Effective mass along ∇x from the ground state's density, in a body-centred cubic lattice with space group I4₁32

In the infinite continuum, H = −∇² + (∇²√ρ)/√ρ has ground state √ρ, where

ρ = 1 − 0.15 C₁ − 0.1 C₂
C₁ = sin(x + y) + sin(x − y) + cyclic
C₂ = sin 3x cos y − cos 3x sin z + cyclic

For small k along ∇x the lowest band is φ|k|². Bound φ = m/m*, which is also a mean-field condensate's superfluid fraction at this density. “+ cyclic” adds the two images, under x → y → z → x, of all the terms before it in its sum.

Bounds are rounded outwards (lower ones down, upper ones up). Percentages come from the printed numbers.

For periodic u, the state √ρ exp(iκ(x + u)) has energy κ²J, where J = ⟨ρ|∇(x + u)|²⟩ is a mean over the cell. The best u is exact to order κ², so φ = min J. Subdividing the cell proves 0.24 ≤ ρ ≤ 1.76, so φ ≥ 0.24. By Cauchy–Schwarz, any conserved current also gives a lower bound. A uniform one gives φ ≥ 1/⟨1/ρ⟩ ≥ 0.89, and straight streamlines (Leggett) the mean of each line's harmonic mean, φ ≥ 0.93. At fixed x, ρ averages to 1, so no u(x) improves on φ ≤ 1.

Any u has a residual r = ∇·ρ∇(x + u), and correcting it would lower J by exactly ⟨r (−∇·ρ∇)⁻¹ r⟩. Replacing ρ there by its extremes puts the minimum between J − R/0.24 and J − R/1.76, where R = ⟨r (−∇²)⁻¹ r⟩. These 24 waves are needed, with −∇²f = tf:

wave | t | mean square
f₁ = cos x cos y − sin x sin z | 2 | 1/2
f₂ = cos 3x cos y + sin 3x sin z | 10 | 1/2
f₃ = cos x cos 3y + sin x sin 3z | 10 | 1/2
f₄ = cos 2x cos y sin z | 6 | 1/8
f₅ = cos x sin 2y cos z − sin x sin y sin 2z | 6 | 1/4
f₆ = sin 2x cos 2y + sin 2x cos 2z | 8 | 1/2
f₇ = cos 3y sin z + cos y sin 3z | 10 | 1/2
f₈ = cos 3x sin 2y cos z + sin 3x sin y sin 2z | 14 | 1/4
f₉ = cos 2x cos 3y sin z − cos 2x cos y sin 3z | 14 | 1/4
f₁₀ = sin x sin 3y sin 2z + cos x sin 2y cos 3z | 14 | 1/4
f₁₁ = sin 4x | 16 | 1/2
f₁₂ = cos x sin 4y cos z + sin x sin y sin 4z | 18 | 1/4
f₁₃ = sin 4x cos 2y − sin 4x cos 2z | 20 | 1/2
f₁₄ = sin 2x cos 4y − sin 2x cos 4z | 20 | 1/2
f₁₅ = sin 3x sin 3y sin 2z − cos 3x sin 2y cos 3z | 22 | 1/4
f₁₆ = cos 2x cos 3y sin 3z | 22 | 1/8
f₁₇ = cos 4x cos 3y sin z + cos 4x cos y sin 3z | 26 | 1/4
f₁₈ = cos 3x sin 4y cos z − sin 3x sin y sin 4z | 26 | 1/4
f₁₉ = cos x sin 4y cos 3z − sin x sin 3y sin 4z | 26 | 1/4
f₂₀ = sin 4x cos 4y + sin 4x cos 4z | 32 | 1/2
f₂₁ = cos 6x cos y sin z | 38 | 1/8
f₂₂ = cos x sin 6y cos z − sin x sin y sin 6z | 38 | 1/4
f₂₃ = sin 6x cos 2y + sin 6x cos 2z | 40 | 1/2
f₂₄ = sin 2x cos 6y + sin 2x cos 6z | 40 | 1/2

∇x·∇C₁ = 2 f₁ and ∇x·∇C₂ = 3 f₂ − f₃. So u = 0 has r = −0.3 f₁ − 0.3 f₂ + 0.1 f₃ and R = 0.3²×(1/2)/2 + 0.3²×(1/2)/10 + 0.1²×(1/2)/10 ≈ 0.02750, giving 0.885 ≤ φ ≤ 0.985, which gains nothing from below. Next vary u in f₁, f₂ and f₃.

−∇·(C₁∇f₁) = 6 f₄ + 3 f₅ + 2 f₆
−∇·(C₂∇f₁) = f₄ − (1/2) f₅ + (1/2) f₇ − (3/2) f₉ − (3/2) f₁₀ + 2 f₁₁ + (5/2) f₁₂ + (3/2) f₁₃ − (3/2) f₁₄
−∇·(C₁∇f₂) = 14 f₄ − 4 f₆ + 11 f₈ + 12 f₁₁ + 7 f₁₃
−∇·(C₂∇f₂) = f₆ + (7/2) f₈ − (7/2) f₉ − (5/2) f₁₃ + (5/2) f₁₄ + (11/2) f₁₅ + (13/2) f₁₇ + (13/2) f₁₈ − 4 f₂₀ − 19 f₂₁ + 5 f₂₃
−∇·(C₁∇f₃) = −7 f₅ + 4 f₆ + 9 f₇ + 11 f₉ + 13 f₁₂ + 7 f₁₄
−∇·(C₂∇f₃) = f₆ − (7/2) f₉ + (7/2) f₁₀ + (5/2) f₁₃ + (5/2) f₁₄ + 11 f₁₆ − (13/2) f₁₇ − (13/2) f₁₉ + 4 f₂₀ + (19/2) f₂₂ − 5 f₂₄

With coefficients c₁, c₂ and c₃, J = 1 + 0.3 c₁ + 0.3 c₂ − 0.1 c₃ + c₁² + 5 c₂² + 5 c₃². Near its minimum, u = −0.15 f₁ − 0.03 f₂ + 0.01 f₃ has J ≈ 0.97250 and
r = −0.213 f₄ − 0.0705 f₅ − 0.023 f₆ + 0.006 f₇ − 0.06 f₈ + 0.046 f₉ + 0.026 f₁₀ − 0.084 f₁₁ − 0.018 f₁₂ − 0.044 f₁₃ + 0.028 f₁₄ − 0.0165 f₁₅ + 0.011 f₁₆ − 0.026 f₁₇ − 0.0195 f₁₈ − 0.0065 f₁₉ + 0.016 f₂₀ + 0.057 f₂₁ + 0.0095 f₂₂ − 0.015 f₂₃ − 0.005 f₂₄.
Then R ≈ 0.00163 (its largest parts being 58% from f₄, 14% from f₁₁ and 13% from f₅), so 0.9657 ≤ φ ≤ 0.9716. The best u has the symmetry of ∇x·∇ρ, and all such waves up to a cutoff give:

symmetrized waves in u | J ≤ | φ ≥ | φ ≤ | width/(1 − φ) | time
8 with t ≤ 10 | 0.9713 | 0.9690 | 0.9710 | 6.8% | 0.9 ms
20 with t ≤ 18 | 0.97079 | 0.97017 | 0.97071 | 1.8% | 1 ms
44 with t ≤ 30 | 0.97065 | 0.97045 | 0.97062 | 0.58% | 1 ms
107 with t ≤ 54 | 0.9705864 | 0.9705777 | 0.9705852 | 0.025% | 6 ms
241 with t ≤ 94 | 0.97058319 | 0.97058257 | 0.97058311 | 0.0018% | 15 ms

So 1.03030847 ≤ m*/m ≤ 1.03030905. Second order in ρ − 1 gives 1 − 0.02750, which is provably too high, by about 6.5% of 1 − φ.

Changing the modulation gives:

ρ | second order | certified φ
1 − 0.075 C₁ − 0.05 C₂ | 0.9931 | [0.9930, 0.9931]
1 − 0.1 C₂ | 0.9950 | [0.9949, 0.9950]
1 − 0.15 C₁ | 0.9775 | [0.9767, 0.9768]